Where Temple's bound loses for ¹Σ⁺, ³Σ⁺ and ³Π in BeLi⁵⁺ at R = 2.5 bohr

Two electrons move in the continuum around fixed nuclei: Be and Li are a distance R apart, where R = 2.5. In atomic units Ĥ = h₁ + h₂ + 1/r₁₂, with h = −∇²/2 − 4/r_Be − 3/r_Li. Energies omit the nuclear repulsion, 12/2.5 = 4.8. The point group is C∞v, of whose rotations about the z axis only multiples of 45° are used to sort the states. In each of the sectors ¹Σ⁺ (totally symmetric), ³Σ⁺ and ³Π (transforming like x), the levels are E₀ ≤ E₁ ≤ …, with each multiplet counted once. How is a trial function's residual spread over kinetic energy, and what does weighting it gain?

Bounds are rounded outwards (lower ones and ρ down, upper ones up), and gaps and percentages come from the printed numbers. Gaps, w and w·m are rounded up, and shares of ‖r‖² down.

Certified lower bounds on the levels of h include −9.211 (1σ), −6.123 (2σ), −3.606 (3σ), −3.198 (1π), −2.927 (4σ), −2.560 (2π) and −1.718 (3π). Their sums bound the levels of Ĥ, as the repulsion is positive. Bazley's projection, 1/r₁₂ ≥ (Q r₁₂ Q)⁻¹ with Q spanned by the pairs of 36 orbitals, restores part of it:

sector | some low configurations without repulsion | Bazley's E₀ ≥ | Bazley's E₁ ≥
¹Σ⁺ | (1σ)² −18.422, 1σ 2σ −15.334, 1σ 3σ −12.817 | −16.298 | −14.927
³Σ⁺ | 1σ 2σ −15.334, 1σ 3σ −12.817, 1σ 4σ −12.138 | −14.927 | −12.074
³Π | 1σ 1π −12.409, 1σ 2π −11.771, 1σ 3π −10.929 | −11.663 | −11.259

For a normalized ψ of K symmetrized correlated Gaussians, λ = ⟨Ĥ⟩ is an upper bound and r = (Ĥ − λ)ψ is the residual. If λ < ρ ≤ E₁, then (Ĥ − E₀)(Ĥ − ρ) ≥ 0, which gives Temple's E₀ ≥ λ − ‖r‖²/(ρ − λ). Even with half its kinetic energy, h is certified to stay above −19.7. So with T the electrons' kinetic energy and any s > 0, Ĥ + c ≥ (T + s)/2 for c = 39.4 + s/2. Dividing the product by Ĥ + c discounts the residual's short wavelengths, and gives the weighted bound E₀ ≥ λ − μ(ρ + c)/(ρ − λ) for a certified μ ≥ 2⟨r|(T + s)⁻¹|r⟩. Both norms are rounded up far enough to cover the rounding of λ.

Both norms come from m(t) = ⟨r|exp(−tT)|r⟩, in which kinetic energies above about 1/t are damped: ‖r‖² = m(0), and μ must be at least 2∫exp(−st)m(t)dt over t > 0. That integrand is convex, so trapezoids overestimate it, and any μ ≥ Σ w·m will do. The weight w is exp(−st) times the lengths of the intervals beside t, with 2/s for the unbounded one. Each sector's first table has m for several bases, and that sum for the largest, all rounded up. Its second compares some smaller bases' gaps with their error, estimated by the height δ of their λ above the best one.

¹Σ⁺ has ρ = −14.927, s = 10 and c = 44.4:

t | m, K = 8 | m, K = 32 | m, K = 128 | w | w·m
0 | 39.5 | 6.77 | 1.21 | 5.00×10⁻⁸ | 6.05×10⁻⁸
5×10⁻⁸ | not computed | not computed | 0.374 | 2.00×10⁻⁷ | 7.48×10⁻⁸
2×10⁻⁷ | not computed | not computed | 0.106 | 9.50×10⁻⁷ | 1.01×10⁻⁷
1×10⁻⁶ | not computed | not computed | 0.0144 | 4.80×10⁻⁶ | 6.92×10⁻⁸
5×10⁻⁶ | not computed | 1.05 | 0.00339 | 1.90×10⁻⁵ | 6.45×10⁻⁸
2×10⁻⁵ | 21.5 | 0.386 | 0.00111 | 9.50×10⁻⁵ | 1.06×10⁻⁷
0.0001 | 9.32 | 0.112 | 0.000297 | 0.000480 | 1.43×10⁻⁷
0.0005 | 2.11 | 0.0255 | 8.40×10⁻⁵ | 0.00190 | 1.60×10⁻⁷
0.002 | 0.617 | 0.00715 | 2.69×10⁻⁵ | 0.00932 | 2.51×10⁻⁷
0.01 | 0.102 | 0.00150 | 5.37×10⁻⁶ | 0.0435 | 2.34×10⁻⁷
0.05 | 0.0153 | 0.000228 | 6.15×10⁻⁷ | 0.116 | 7.14×10⁻⁸
0.2 | 0.00268 | 3.54×10⁻⁵ | 5.59×10⁻⁸ | 0.0474 | 2.65×10⁻⁹

The sum is at most 1.34×10⁻⁶. With μ = 1.34×10⁻⁶ and λ = −16.0623838 the gap is 1.34×10⁻⁶·29.473/1.1353838 ≤ 0.0000348, against Temple's 1.21/1.1353838 ≤ 1.07. So E₀ ∈ [−16.0624186, −16.0623838].

K | λ | δ | ‖r‖² | μ | Temple gap/δ | weighted gap/δ
2 | −15.723 | 0.339 | 119 | 0.710 | 441 | 78
4 | −15.984 | 0.0784 | 74.9 | 0.176 | 904 | 63
8 | −16.052 | 0.0104 | 39.5 | 0.0235 | 3376 | 59
16 | −16.0612 | 0.00118 | 17.3 | 0.00260 | 12926 | 57
32 | −16.06224 | 0.000144 | 6.77 | 0.000353 | 41413 | 64

³Σ⁺ has ρ = −12.074, s = 10 and c = 44.4:

t | m, K = 8 | m, K = 32 | m, K = 128 | w | w·m
0 | 46.8 | 7.33 | 1.16 | 2.00×10⁻⁷ | 2.32×10⁻⁷
2×10⁻⁷ | not computed | not computed | 0.191 | 1.00×10⁻⁶ | 1.91×10⁻⁷
1×10⁻⁶ | not computed | not computed | 0.0330 | 4.80×10⁻⁶ | 1.59×10⁻⁷
5×10⁻⁶ | not computed | 1.94 | 0.00821 | 1.90×10⁻⁵ | 1.56×10⁻⁷
2×10⁻⁵ | not computed | 0.623 | 0.00311 | 9.50×10⁻⁵ | 2.96×10⁻⁷
0.0001 | 21.4 | 0.165 | 0.000850 | 0.000480 | 4.08×10⁻⁷
0.0005 | 7.86 | 0.0460 | 0.000237 | 0.00190 | 4.51×10⁻⁷
0.002 | 2.40 | 0.0130 | 7.65×10⁻⁵ | 0.00932 | 7.13×10⁻⁷
0.01 | 0.488 | 0.00258 | 1.64×10⁻⁵ | 0.0435 | 7.14×10⁻⁷
0.05 | 0.0645 | 0.000551 | 2.29×10⁻⁶ | 0.116 | 2.66×10⁻⁷
0.2 | 0.00833 | 0.000108 | 3.37×10⁻⁷ | 0.0474 | 1.60×10⁻⁸

The sum is at most 3.61×10⁻⁶. With μ = 3.61×10⁻⁶ and λ = −14.9080525 the gap is 3.61×10⁻⁶·32.326/2.8340525 ≤ 0.0000412, against Temple's 1.16/2.8340525 ≤ 0.410. So E₀ ∈ [−14.9080937, −14.9080525].

K | λ | δ | ‖r‖² | μ | Temple gap/δ | weighted gap/δ
2 | −13.997 | 0.911 | 96.7 | 1.32 | 55 | 24
4 | −14.677 | 0.231 | 75.3 | 0.409 | 125 | 22
8 | −14.866 | 0.0421 | 46.8 | 0.0815 | 398 | 22
16 | −14.9043 | 0.00375 | 22.1 | 0.00829 | 2082 | 25
32 | −14.90778 | 0.000273 | 7.33 | 0.000602 | 9475 | 25

³Π has ρ = −11.259, s = 10 and c = 44.4 (its Gaussians also reach ³Φ, which Bazley's bound puts above −10.371):

t | m, K = 16 | m, K = 64 | m, K = 256 | w | w·m
0 | 20.2 | 4.68 | 1.13 | 1.00×10⁻⁶ | 1.13×10⁻⁶
1×10⁻⁶ | not computed | not computed | 0.0961 | 5.00×10⁻⁶ | 4.81×10⁻⁷
5×10⁻⁶ | not computed | 0.800 | 0.0306 | 1.90×10⁻⁵ | 5.82×10⁻⁷
2×10⁻⁵ | not computed | 0.202 | 0.0120 | 9.50×10⁻⁵ | 1.14×10⁻⁶
0.0001 | 3.91 | 0.0680 | 0.00408 | 0.000480 | 1.96×10⁻⁶
0.0005 | 0.950 | 0.0222 | 0.00121 | 0.00190 | 2.30×10⁻⁶
0.002 | 0.314 | 0.00689 | 0.000428 | 0.00932 | 3.99×10⁻⁶
0.01 | 0.0912 | 0.00163 | 0.000109 | 0.0435 | 4.75×10⁻⁶
0.05 | 0.0179 | 0.000294 | 1.83×10⁻⁵ | 0.116 | 2.13×10⁻⁶
0.2 | 0.00373 | 5.54×10⁻⁵ | 2.43×10⁻⁶ | 0.0474 | 1.16×10⁻⁷

The sum is at most 1.86×10⁻⁵. With μ = 1.86×10⁻⁵ and λ = −11.63949 the gap is 1.86×10⁻⁵·33.141/0.38049 ≤ 0.00163, against Temple's 1.13/0.38049 ≤ 2.97. So E₀ ∈ [−11.64112, −11.63949].

K | λ | δ | ‖r‖² | μ | Temple gap/δ | weighted gap/δ
4 | −11.480 | 0.159 | 52.4 | 0.166 | 1491 | 157
8 | −11.590 | 0.0495 | 33.0 | 0.0686 | 2014 | 139

At most 2.72 m(t) of ‖r‖² can lie at kinetic energies T < 1/t, so the rest lies higher. That share is shown for the largest basis, using a lower bound on its ‖r‖². The table also gives the factors by which the error and the two norms fall as K grows, and the enclosure's width relative to the ionization energy (the ion's ground energy, from a separate trial function, less this level's upper bound: −9.202 + 16.062 = 6.860 for ¹Σ⁺, −9.202 + 14.908 = 5.706 for ³Σ⁺, −9.202 + 11.639 = 2.437 for ³Π).

sector | share of ‖r‖² | K | δ falls by | μ by | ‖r‖² by | width | seconds for the largest basis
¹Σ⁺ | 1 − 2.72·0.106/1.19 ≥ 75% at T > 5000000 | 8 → 32 | 72 | 67 | 5.8 | 0.00051% | 15
³Σ⁺ | 1 − 2.72·0.0330/1.15 ≥ 92% at T > 1000000 | 8 → 32 | 154 | 135 | 6.4 | 0.00072% | 13
³Π | 1 − 2.72·0.0961/1.11 ≥ 76% at T > 1000000 | 4 → 8 | 3.2 | 2.4 | 1.6 | 0.067% | 57